Conserved strings in an Ising model with transverse fields on some sites on a square with a triangular roof

Each site has a spin ½ with Pauli matrices X, Y, Z, and a string is a product of these. Find the lowest eigenvalue E₀, and the next, of
  (a) H = −Z₁Z₂ − Z₁Z₄ − Z₁Z₅ − Z₂Z₃ − Z₂Z₅ − Z₃Z₄ − 3X₁ − 2X₃
  (b) H = −4Z₁Z₂ − Z₁Z₄ − 2Z₁Z₅ − 2Z₂Z₃ − 4Z₂Z₅ − 4Z₃Z₄ − X₁ − X₃
  (c) H = −Z₁Z₂ + Z₁Z₄ + Z₁Z₅ + Z₂Z₃ + Z₂Z₅ + 2Z₃Z₄ − 3X₅
  (d) H = −4Z₁Z₂ − 2Z₁Z₄ − 2Z₁Z₅ − 2Z₂Z₃ − 2Z₂Z₅ − 2Z₃Z₄ − X₁

Lower bounds are rounded down. Percentages come from the rounded numbers as printed.

(a) A sum Σ aP of mutually anticommuting strings squares to Σ a², so it is at least −√(Σ a²). Splitting the terms into such groups,
  −3X₁ − Z₁Z₂ ≥ −√(9 + 1) = −√10
  −2X₃ − Z₂Z₃ ≥ −√(4 + 1) = −√5
  −Z₁Z₄ − Z₃Z₄ − Z₁Z₅ − Z₂Z₅ ≥ −4 (term by term)
and E₀ ≥ −4 − √5 − √10 ≥ −9.3984.

The independent strings q₁ = Z₂Z₄ and q₂ = Z₂Z₅ commute with each other and with every term, so each can be set to ±1. Since Z₁Z₄ = q₁·Z₁Z₂, Z₁Z₅ = q₂·Z₁Z₂, Z₃Z₄ = q₁·Z₂Z₃, Z₂Z₅ = q₂,
  H = −q₂ + (−1 − q₁ − q₂)Z₁Z₂ − 3X₁ + (−1 − q₁)Z₂Z₃ − 2X₃.
Here Z₁Z₂ and X₁ anticommute, and Z₂Z₃ and X₃ anticommute, while the two groups commute. In a sector both groups and their product are traceless, so each gives a square root with either sign.

Each row is a sector. Its lowest level is the constant, if any, minus the length of each vector of coefficients.
q₁ q₂ | constant | coefficients of Z₁Z₂, X₁ | coefficients of Z₂Z₃, X₃ | lowest level
+ + | −1 | (−3, −3) | (−2, −2) | −1 − 5√2 ≈ −8.071
+ − | 1 | (−1, −3) | (−2, −2) | 1 − 2√2 − √10 ≈ −4.991
− + | −1 | (−1, −3) | (0, −2) | −3 − √10 ≈ −6.162
− − | 1 | (1, −3) | (0, −2) | −1 − √10 ≈ −4.162

Each choice of the q's and of the roots' signs holds two states. So E₀ = −1 − 5√2 ≈ −8.0711, with two states. The next level is −3 − √10, and the gap is −2 + 5√2 − √10 ≈ 1.9088. The first bound was 16% too low.

(b) Grouping the terms,
  −X₁ − 4Z₁Z₂ ≥ −√(1 + 16) = −√17
  −X₃ − 4Z₃Z₄ ≥ −√(1 + 16) = −√17
  −2Z₂Z₃ − Z₁Z₄ − 2Z₁Z₅ − 4Z₂Z₅ ≥ −9 (term by term)
and E₀ ≥ −9 − 2√17 ≥ −17.2463.

As before,
  H = −4q₂ + (−4 − q₁ − 2q₂)Z₁Z₂ − X₁ + (−2 − 4q₁)Z₂Z₃ − X₃.

q₁ q₂ | constant | coefficients of Z₁Z₂, X₁ | coefficients of Z₂Z₃, X₃ | lowest level
+ + | −4 | (−7, −1) | (−6, −1) | −4 − 5√2 − √37 ≈ −17.154
+ − | 4 | (−3, −1) | (−6, −1) | 4 − √10 − √37 ≈ −5.245
− + | −4 | (−5, −1) | (2, −1) | −4 − √5 − √26 ≈ −11.335
− − | 4 | (−1, −1) | (2, −1) | 4 − √2 − √5 ≈ 0.350

Each choice of the q's and of the roots' signs holds two states. So E₀ = −4 − 5√2 − √37 ≈ −17.1538, with two states. The next level is −4 − √5 − √26, and the gap is 5√2 − √5 − √26 + √37 ≈ 5.8187. The first bound was 0.54% too low.

(c) Grouping the terms,
  −3X₅ + Z₁Z₅ ≥ −√(9 + 1) = −√10
  −Z₁Z₂ + Z₂Z₃ + Z₁Z₄ + 2Z₃Z₄ + Z₂Z₅ ≥ −6 (term by term)
and E₀ ≥ −6 − √10 ≥ −9.1623.

The independent strings q₁ = Z₁Z₂, q₂ = Z₂Z₃ and q₃ = Z₁Z₄ commute with each other and with every term, so each can be set to ±1. Since Z₂Z₅ = q₁·Z₁Z₅, Z₁Z₂ = q₁, Z₁Z₄ = q₃, Z₂Z₃ = q₂, Z₃Z₄ = q₁q₂q₃,
  H = −q₁ + q₃ + q₂ + 2q₁q₂q₃ + (1 + q₁)Z₁Z₅ − 3X₅.
Here Z₁Z₅ and X₅ anticommute. In a sector their sum is traceless, and gives a square root with either sign.

q₁ q₂ q₃ | constant | coefficients of Z₁Z₅, X₅ | lowest level
+ + + | 3 | (2, −3) | 3 − √13 ≈ −0.606
+ + − | −3 | (2, −3) | −3 − √13 ≈ −6.606
+ − + | −3 | (2, −3) | −3 − √13 ≈ −6.606
+ − − | −1 | (2, −3) | −1 − √13 ≈ −4.606
− + + | 1 | (0, −3) | −2
− + − | 3 | (0, −3) | 0
− − + | 3 | (0, −3) | 0
− − − | −3 | (0, −3) | −6

Each choice of the q's and of the roots' signs holds two states. So E₀ = −3 − √13 ≈ −6.6056, with four states. The next level is −6, and the gap is −3 + √13 ≈ 0.6056. The first bound was 39% too low.

(d) Grouping the terms,
  −X₁ − 4Z₁Z₂ ≥ −√(1 + 16) = −√17
  −2Z₂Z₃ − 2Z₁Z₄ − 2Z₃Z₄ − 2Z₁Z₅ − 2Z₂Z₅ ≥ −10 (term by term)
and E₀ ≥ −10 − √17 ≥ −14.1232.

The independent strings q₁ = Z₂Z₃, q₂ = Z₂Z₄ and q₃ = Z₂Z₅ commute with each other and with every term, so each can be set to ±1. Since Z₁Z₄ = q₂·Z₁Z₂, Z₁Z₅ = q₃·Z₁Z₂, Z₂Z₃ = q₁, Z₂Z₅ = q₃, Z₃Z₄ = q₁q₂,
  H = −2q₁ − 2q₃ − 2q₁q₂ + (−4 − 2q₂ − 2q₃)Z₁Z₂ − X₁.
Here Z₁Z₂ and X₁ anticommute. In a sector their sum is traceless, and gives a square root with either sign.

q₁ q₂ q₃ | constant | coefficients of Z₁Z₂, X₁ | lowest level
+ + + | −6 | (−8, −1) | −6 − √65 ≈ −14.062
+ + − | −2 | (−4, −1) | −2 − √17 ≈ −6.123
+ − + | −2 | (−4, −1) | −2 − √17 ≈ −6.123
+ − − | 2 | (0, −1) | 1
− + + | 2 | (−8, −1) | 2 − √65 ≈ −6.062
− + − | 6 | (−4, −1) | 6 − √17 ≈ 1.877
− − + | −2 | (−4, −1) | −2 − √17 ≈ −6.123
− − − | 2 | (0, −1) | 1

Each choice of the q's and of the roots' signs holds two states. So E₀ = −6 − √65 ≈ −14.0623, with two states. The next level is −2 − √17, and the gap is 4 − √17 + √65 ≈ 7.9392. The first bound was 0.43% too low.